Closed-form bounds for a C₂₂H₁₆ hydrocarbon with four hexagons in the Hubbard model

The molecule is C₂₂H₁₆, with the SMILES C=Cc1ccc2c(ccc3ccc4cc(C=C)ccc4c32)c1. Its 22 carbons, numbered in that order, have one π orbital each, and the 25 bonds are 1–2–…–17, 18–19–20–21, 3–22, 6–21, 7–22, 10–21, 13–20 and 15–18. The Hamiltonian is H = −t Σ hᵢⱼ + U Σ nᵢ↑nᵢ↓, where hᵢⱼ = Σσ (c†ᵢσ cⱼσ + h.c.) hops along a bond. Here t = 1 and U = 6, so energies are in units of t.

We bracket E₀, the lowest energy of this finite lattice model with 22 π electrons, from the bond graph and its spectrum. Working figures are rounded, while bounds come from interval arithmetic.

Bounds are rounded outwards (lower ones down, upper ones up), and working figures to the nearest. Gaps and percentages come from the printed bounds.

The graph is bipartite, with the 11 atoms 1, 3, 5, 7, 9, 11, 13, 15, 17, 19 and 21 on one sublattice and 11 on the other, so by Lieb's theorem the ground state has spin 0. Its adjacency matrix A has no zero eigenvalues, and the eigenvalues are ±x, where y = x² solves y¹¹ − 25y¹⁰ + 264y⁹ − … − 64 = 0. So x = 2.5219, 2.2216, 1.9402, 1.6180, 1.5123, 1.2584, 1.2399, 0.8735, 0.7261, 0.6180 and 0.4917. Dropping the repulsion gives E₀ ≥ −2Σx ≥ −30.044.

At half filling the repulsion equals 3Σ(nᵢ − 1)². Give each atom all of its repulsion and half of each hop. Its d neighbours act as one orbital with hopping √d/2, so that star's lowest energy is 1.5 − √(2.25 + d). With two of degree 1, 12 of degree 2 and eight of degree 3, E₀ ≥ −2×0.3028 − 12×0.5616 − 8×0.7913 = −13.6752.

Langer and Mattis's bound splits H − 33 by spin, into two copies of Tσ + 1.5Σsᵢ(nᵢσ − ½), where Tσ is one spin's hopping and sᵢ = 2nᵢ,−σ − 1 = ±1 is conserved. With s the diagonal matrix of those signs, each is at least −½tr√(A² + 2.25 − 1.5(As + sA)). Changing sign on one sublattice reverses only the last term, so by concavity it can be dropped:
E₀ ≥ 33 − tr√(A² + 2.25) ≈ 33 − 2(2.9343 + 2.6806 + 2.4524 + 2.2063 + 2.1300 + 1.9580 + 1.9461 + 1.7358 + 1.6665 + 1.6223 + 1.5785) = −12.8216, and the certified bound is E₀ ≥ −12.822.

For upper bounds, let the two spins fill the negative levels of −A with opposite staggered potentials ±Δ. At Δ = 2.6, with ω = √(x² + Δ²), each eigenvalue ±x contributes −x²/ω to the hopping energy and Δ/ω to the total staggered moment.

x | eigenvalues | ω | x²/ω | Δ/ω
2.5219 | 2 | 3.6222 | 1.7558 | 0.7178
2.2216 | 2 | 3.4199 | 1.4432 | 0.7603
1.9402 | 2 | 3.2441 | 1.1604 | 0.8015
1.6180 | 2 | 3.0623 | 0.8549 | 0.8490
1.5123 | 2 | 3.0078 | 0.7604 | 0.8644
1.2584 | 2 | 2.8885 | 0.5482 | 0.9001
1.2399 | 2 | 2.8805 | 0.5337 | 0.9026
0.8735 | 2 | 2.7428 | 0.2782 | 0.9479
0.7261 | 2 | 2.6995 | 0.1953 | 0.9631
0.6180 | 2 | 2.6724 | 0.1429 | 0.9729
0.4917 | 2 | 2.6461 | 0.0914 | 0.9826

The hopping energy is −15.5288, and the moment per atom is m = 0.87838. Each atom's double occupancy is (1 − mᵢ²)/4, and uneven moments only lower the total, so this spin-density wave's repulsion is at most 33(1 − m²) ≈ 7.5388, and E₀ ≤ −7.990. A self-consistent unrestricted determinant reaches −8.019, with |n↑ − n↓| = 0.94 (1, 17), 0.89 (2, 4, 5, 8, 9, 11, 12, 14, 16, 18, 19, 22), 0.85 (21) and 0.84 (3, 6, 7, 10, 13, 15, 20) on the atoms in brackets.

A product of singlets puts the six-electron ground state on the hexagons {3, 4, 5, 6, 7, 22} and {10, 11, 12, 13, 20, 21} (at most −2.6485 each) and the two-electron one on 1–2, 8–9, 14–15, 16–17 and 18–19 (3 − √13 = −0.6056 each). The other eight bonds average to zero, so E₀ ≤ −8.324.

With the product of singlets, −12.822 ≤ E₀ ≤ −8.324, a gap of 54% of that state's binding energy from separate atoms. Redoing the closed-form constructions at other U, with Δ retuned (to 0, the free determinant, for U ≤ 2), gives:

U | E₀ ≥ | ≤ spin-density wave | ≤ product of singlets | gap to the best of these
0.5 | −27.456 | −27.293 | −23.378 | 0.60%
1 | −25.178 | −24.543 | −21.009 | 2.6%
2 | −21.427 | −19.043 | −16.999 | 13%
4 | −16.202 | −11.446 | −11.479 | 41%
8 | −10.508 | −6.100 | −6.456 | 63%
16 | −5.919 | −3.105 | −3.351 | 77%